A waveguide of width 3 with two bulges

x | 0 | 4 | 5 | 9 | 15 | 19 | 22
ceiling | 3 | 5 | 4 | 7 | 2 | 4 | 3
floor | 0 | 1 | 0 | 1 | −1 | −1 | 0

Two hard walls run straight between these heights, and level beyond them. Bound the eigenvalues λₙ of −∇² below the continuum.

Bounds are rounded outwards (lower ones down, upper ones up), and all levels with the potential V are rounded down. Gaps and percentages come from the printed numbers, and those over 300% keep two significant digits.

The continuum's edge is π²/9 = 1.096623. A cross-section of width w costs at least V = π²/w², so the lowest level of −f″ + Vf is a lower bound. Trial states f(x) times the local transverse ground state instead see W = V + (π²(a² + ab + b²)/3 + (a − b)²/4)/w², where a and b are the floor's and ceiling's slopes. So every level of −f″ + Wf is an upper bound (Born–Huang).

x | w | a, b | Ww²
0 to 4 | 3 to 4 | 1/4, 1/2 | 55π²/48 + 1/64 = 11.32
4 to 5 | 4 | −1, −1 | 2π² = 19.74
5 to 9 | 4 to 6 | 1/4, 3/4 | 61π²/48 + 1/16 = 12.61
9 to 15 | 6 to 3 | −1/3, −5/6 | 49π²/36 + 1/16 = 13.50
15 to 19 | 3 to 5 | 0, 1/2 | 13π²/12 + 1/16 = 10.75
19 to 22 | 5 to 3 | 1/3, −1/3 | 28π²/27 + 1/9 = 10.35

At the energy edge − κ², the solution that decays on the left starts with f′/f = κ. By Sturm, a level lies lower exactly if f has a node or ends with f′/f < −κ. In unit steps, integrate with each step's least V at κ = 0.83, and with its largest W at κ = 0.69. The integration carries unrounded values.

to x | w there | least V | f′/f | largest W | f′/f
1 | 13/4 | 0.934 | 0.749 | 1.258 | 0.775
2 | 7/2 | 0.806 | 0.662 | 1.072 | 0.698
3 | 15/4 | 0.702 | 0.580 | 0.924 | 0.596
4 | 4 | 0.617 | 0.503 | 0.805 | 0.493
5 | 4 | 0.617 | 0.475 | 1.234 | 0.712
6 | 9/2 | 0.487 | 0.378 | 0.788 | 0.520
7 | 5 | 0.395 | 0.264 | 0.622 | 0.343
8 | 11/2 | 0.326 | 0.142 | 0.504 | 0.164
9 | 6 | 0.274 | 0.002 | 0.417 | −0.047
10 | 11/2 | 0.274 | −0.138 | 0.446 | −0.244
11 | 5 | 0.326 | −0.258 | 0.540 | −0.437
12 | 9/2 | 0.395 | −0.365 | 0.666 | −0.687
13 | 4 | 0.487 | −0.447 | 0.844 | −1.334
14 | 7/2 | 0.617 | −0.432 | 1.102 | node
15 | 3 | 0.806 | −0.129 | 1.500 | –
16 | 7/2 | 0.806 | 0.252 | 1.195 | –
17 | 4 | 0.617 | 0.362 | 0.878 | –
18 | 9/2 | 0.487 | 0.325 | 0.672 | –
19 | 5 | 0.395 | 0.235 | 0.531 | –
20 | 13/3 | 0.395 | 0.180 | 0.551 | –
21 | 11/3 | 0.526 | 0.250 | 0.770 | –
22 | 3 | 0.734 | 0.445 | 1.150 | –

The first ends above −0.83 with no node, so no level is below 0.4077. The second has a node, so λ₁ ≤ 0.6206. These and finer steps give these levels, where with V only the first is a bound:

step | levels with V | with W
1 | 0.4094, 0.5919, 0.6615, 0.8477, 0.9819, 1.09368 | 0.6160, 0.7964, 0.9596
1/4 | 0.4325, 0.6388, 0.6949, 0.8896, 1.0358 | 0.5755, 0.7233, 0.9082, 1.0802
1/32 | 0.4401, 0.6543, 0.7054, 0.9020, 1.0518 | 0.5652, 0.7053, 0.8940, 1.0674

Cutting off a lead 1.5 widths down with a Robin wall of coefficient κ leaves a tail that costs at least its threshold minus κ². So λₙ is at least the smaller of that and the cut region's n-th level, which finite elements bound by Lehmann–Goerisch. The same functions, with tails that decay at the rate κ, give upper bounds. Binding is the edge minus the upper bound.

n | κ | lower | upper | binding/edge | gap/binding
1 | 0.7612 | 0.516956 | 0.516958 | 52.9% | 0.00035%
2 | 0.6351 | 0.693126 | 0.693128 | 36.8% | 0.00050%
3 | 0.534 | 0.811361 | 0.811368 | 26.0% | 0.0025%
4 | 0.326 | 0.990298 | 0.990309 | 9.69% | 0.010%
5 | 0.08652 | 1.089130 | 1.089134 | 0.68% | 0.053%

Neumann cuts at x = 0 and 22 leave level 6 at or above 1.188, so exactly five levels lie below the edge. Of the binding energies of the first five, in steps of 1/32, V gives 113%, 110%, 137%, 183% and 600%, and W gives 92%, 97%, 71%, 27% and nothing.